Which solvable potential comes closest to a power plus a logarithm?

In the continuum in three dimensions, H = −∇² + V(r) (ħ = 1, mass ½), with V(r) = r² − ln r. With n radial nodes, bound the levels (n = 0, ℓ = 0), (n = 0, ℓ = 1), (n = 1, ℓ = 0) and (n = 0, ℓ = 2) by pointwise comparison with solvable potentials. Errors, in brackets, are relative to the kinetic energy.

Bounds are rounded outwards (lower ones down, upper ones up). Errors and the gap come from the printed numbers.

Let U be V plus the centrifugal term. If U − W ≥ c everywhere, min–max puts each level above c plus W's level, and U − W ≤ c puts it below. Each c is proved in interval arithmetic, for rounded parameters. Only some of the forms tried are listed. On each side the last is the best, leaving aside any that barely improves on a simpler one. Errors are measured from the middle of the node count's interval.

For n = 0, ℓ = 0, U = r² − ln r, and a validated node count gives 2.933 < E < 2.934, with a kinetic energy near 1.27.
- The oscillator form, W = s(s − 1)/r² + b²r², has the level b(4n + 2s + 1). With s = 1 and b = 0.85: W = 0.7225r² and U − W ≥ 0.205, tightest at r ≈ 1.3. Adding 0.85·3 ≈ 2.550 gives E ≥ 2.75 (14%).
- From below, the search found no gain from moving s away from 1 in the oscillator form.
- Pseudoharmonic, with s = 1.31 and b = 1: W = 0.4061/r² + r² and U − W ≤ −0.395, tightest at r ≈ 0.90. Adding 1·3.62 ≈ 3.620 gives E ≤ 3.23 (23%).
The gap is 38%. This is how far the two best curves lie from U:
r | 0.35 | 0.71 | 1.2 | 1.8 | 2.4
probability inside r | 2% | 15% | 50% | 86% | 98%
oscillator, below | 0.879 | 0.277 | 0.012 | 0.106 | 0.518
pseudoharmonic, above | 1.870 | 0.068 | 0.069 | 0.318 | 0.551

For n = 0, ℓ = 1, U = r² − ln r + 2/r², and a validated node count gives 4.620 < E < 4.621, with a kinetic energy near 2.26.
- The Coulomb form, W = s(s − 1)/r² − b/r, has the level −b²/(2n + 2s)². With s = 2 and b = 5.27: W = 2/r² − 5.27/r and U − W ≥ 5.357, tightest at r ≈ 1.5. Adding −(5.27/4)² ≈ −1.736 gives E ≥ 3.62 (44%).
- Oscillator, with s = 2 and b = 0.906: W = 2/r² + 0.820836r² and U − W ≥ −0.014, tightest at r ≈ 1.7. Adding 0.906·5 ≈ 4.530 gives E ≥ 4.51 (4.9%).
- Pseudoharmonic, with s = 2.27 and b = 1: W = 2.8829/r² + r² and U − W ≤ −0.784, tightest at r ≈ 1.3. Adding 1·5.54 ≈ 5.540 gives E ≤ 4.76 (6.2%).
- The trigonometric Rosen–Morse form, W = s(s − 1)α²/sin²(αr) − bα cot(αr), has the level −b²/(2n + 2s)² + α²(n + s)² inside a wall at π/α. With α = 0.8, s = 2.65 and b = 4.31: W = 2.7984/sin²(0.8r) − 3.448 cot(0.8r) and U − W ≤ 0.913, tightest at r ≈ 1.0 and 2.1. Adding 2.12² − (4.31/5.3)² ≈ 3.833 gives E ≤ 4.75 (5.7%).

For n = 1, ℓ = 0, U = r² − ln r, and a validated node count gives 6.631 < E < 6.632, with a kinetic energy near 3.26.
- Oscillator, with s = 1 and b = 0.932: W = 0.868624r² and U − W ≥ −0.169, tightest at r ≈ 2.0. Adding 0.932·7 ≈ 6.524 gives E ≥ 6.35 (8.6%).
- Trigonometric Rosen–Morse, with α = 0.85, s = 1.67 and b = 3.29: W = 0.80840525/sin²(0.85r) − 2.7965 cot(0.85r) and U − W ≤ 2.487, tightest at r ≈ 0.59 and 2.5. Adding 2.2695² − (3.29/5.34)² ≈ 4.771 gives E ≤ 7.26 (19%).
- Pseudoharmonic, with s = 1.31 and b = 1: W = 0.4061/r² + r² and U − W ≤ −0.395, tightest at r ≈ 0.90. Adding 1·7.62 ≈ 7.620 gives E ≤ 7.23 (18%).

For n = 0, ℓ = 2, U = r² − ln r + 6/r², and a validated node count gives 6.4293 < E < 6.4294, with a kinetic energy near 3.26.
- Coulomb, with s = 3 and b = 10: W = 6/r² − 10/r and U − W ≥ 8.207, tightest at r ≈ 1.8. Adding −(10/6)² ≈ −2.778 gives E ≥ 5.42 (31%).
- Oscillator, with s = 3 and b = 0.93: W = 6/r² + 0.8649r² and U − W ≥ −0.1543, tightest at r ≈ 1.9. Adding 0.93·7 ≈ 6.5100 gives E ≥ 6.355 (2.3%).
- Pseudoharmonic, with s = 3.26 and b = 1: W = 7.3676/r² + r² and U − W ≤ −1.0031, tightest at r ≈ 1.7. Adding 1·7.52 ≈ 7.5200 gives E ≤ 6.517 (2.7%).
- Trigonometric Rosen–Morse, with α = 0.66, s = 3.89 and b = 7.95: W = 4.89705876/sin²(0.66r) − 5.247 cot(0.66r) and U − W ≤ 0.9596, tightest at r ≈ 1.3 and 2.4. Adding 2.5674² − (7.95/7.78)² ≈ 5.5474 gives E ≤ 6.507 (2.4%).

By these comparisons, the step from (n = 0, ℓ = 2) up to (n = 1, ℓ = 0) is between −0.2 and 0.9, which leaves their order open.